Proving the ground-state spin of a ligand-bridged chain of three spin-1 ions as the hopping varies

The cluster has eight orbitals and 10 electrons, with model parameters in eV:
- ions A, B and C: orbitals d₁ and d₂ at ε = −3.4; U = 4, J = 0.8
- ligands L and M: orbital p at ε = 0; no interaction
Each atom has Σ εᵢnᵢ + U Σ nᵢ↑nᵢ↓, plus Kanamori's (U − 5J/2)nᵢnⱼ − 2J Sᵢ·Sⱼ + J(c†ᵢ↑c†ᵢ↓cⱼ↓cⱼ↑ + h.c.) for each pair of its orbitals. The hopping −t Σσ (c†ᵢσ cⱼσ + h.c.) has t = 1.2 for A(d₁)–L(p), B(d₁)–L(p), B(d₁)–M(p) and C(d₁)–M(p).

Let H(λ) be this Hamiltonian with every hopping multiplied by λ. E(S) is the finite model's lowest energy with 10 electrons and total spin S. Which spin is lowest at each point of 1.2 ≤ λ ≤ 2.4?

Lower bounds are rounded down, intervals where the spin is proved are rounded inwards, and those that contain a crossing outwards. Percentages come from the printed intervals.

Values on a grid prove nothing in between, but each E is a minimum of functions linear in λ, and so is concave. It therefore lies above the chord through any two lower bounds, between their points, and below the straight line ⟨H(λ)⟩ of any one trial state, whose slope is that state's hopping energy per unit λ. The lower bounds below come from verified Cholesky factorizations (the numbers of multiplets are 1176 for S = 0 and 1512 for S = 1; 8.2 s in all), and the lines from the lowest state at each point, rounded upwards.

λ | E(0) ≥ | line above E(0) | E(1) ≥ | line above E(1) | other spins ≥
1.2 | −18.0520 | −13.5797 − 3.7268λ | −18.1382 | −13.4875 − 3.8754λ | −18.0155
1.5 | −19.2545 | −12.8693 − 4.2567λ | −19.3810 | −12.8218 − 4.3727λ | −19.2456
1.8 | −20.6755 | −10.6607 − 5.5637λ | −20.7429 | −12.3157 − 4.6817λ | −20.6173
1.88 | −21.1236 | −10.5252 − 5.6373λ | −21.1199 | −12.2052 − 4.7418λ | −20.9983
2 | −21.8061 | −10.333 − 5.7365λ | −21.7265 | −10.2991 − 5.7136λ | −21.5782
2.4 | −24.1688 | −9.5972 − 6.0714λ | −24.1208 | −9.4941 − 6.0944λ | −23.5641

The lines above E(0) from λ = 2 and 2.4 meet at λ ≈ 2.19707, at a height of −22.9365. The nearest rival chord, under E(1), is at −22.9061 there and clears both ends too, so S = 0 on that whole interval. Between λ = 1.8 and 1.88, the chord under E(0) minus the line −12.3157 − 4.6817λ above E(1) goes from 0.06726 to −0.006304, which gives S = 1 from 1.8 up to 1.873. Between λ = 1.88 and 1.8, the chord under E(1) minus the line −10.5252 − 5.6373λ above E(0) goes from 0.003424 to −0.07056, which gives S = 0 from 1.88 down to 1.8763. The points were chosen one at a time, each near the middle of a long stretch that was still open. Using every interval's chords and the lines from its two ends, they decide this much:

point added | proved | share of the range left open
1.2 and 2.4 | S = 1 on (1.2, 1.27); S = 0 on (2.36, 2.4) | 91%
2 | S = 1 on (1.2, 1.3); S = 0 on (1.94, 2.4) | 53%
1.5 | S = 1 on (1.2, 1.67); S = 0 on (1.93, 2.4) | 22%
1.8 | S = 1 on (1.2, 1.869); S = 0 on (1.903, 2.4) | 2.8%
1.88 | S = 1 on (1.2, 1.8755); S = 0 on (1.8763, 2.4) | 0.067%

The triplet and the singlet cross somewhere in 1.8755 ≤ λ ≤ 1.8763. At λ = 1.88 their lines' slopes are −4.7418 and −5.6373, so raising λ favours the singlet.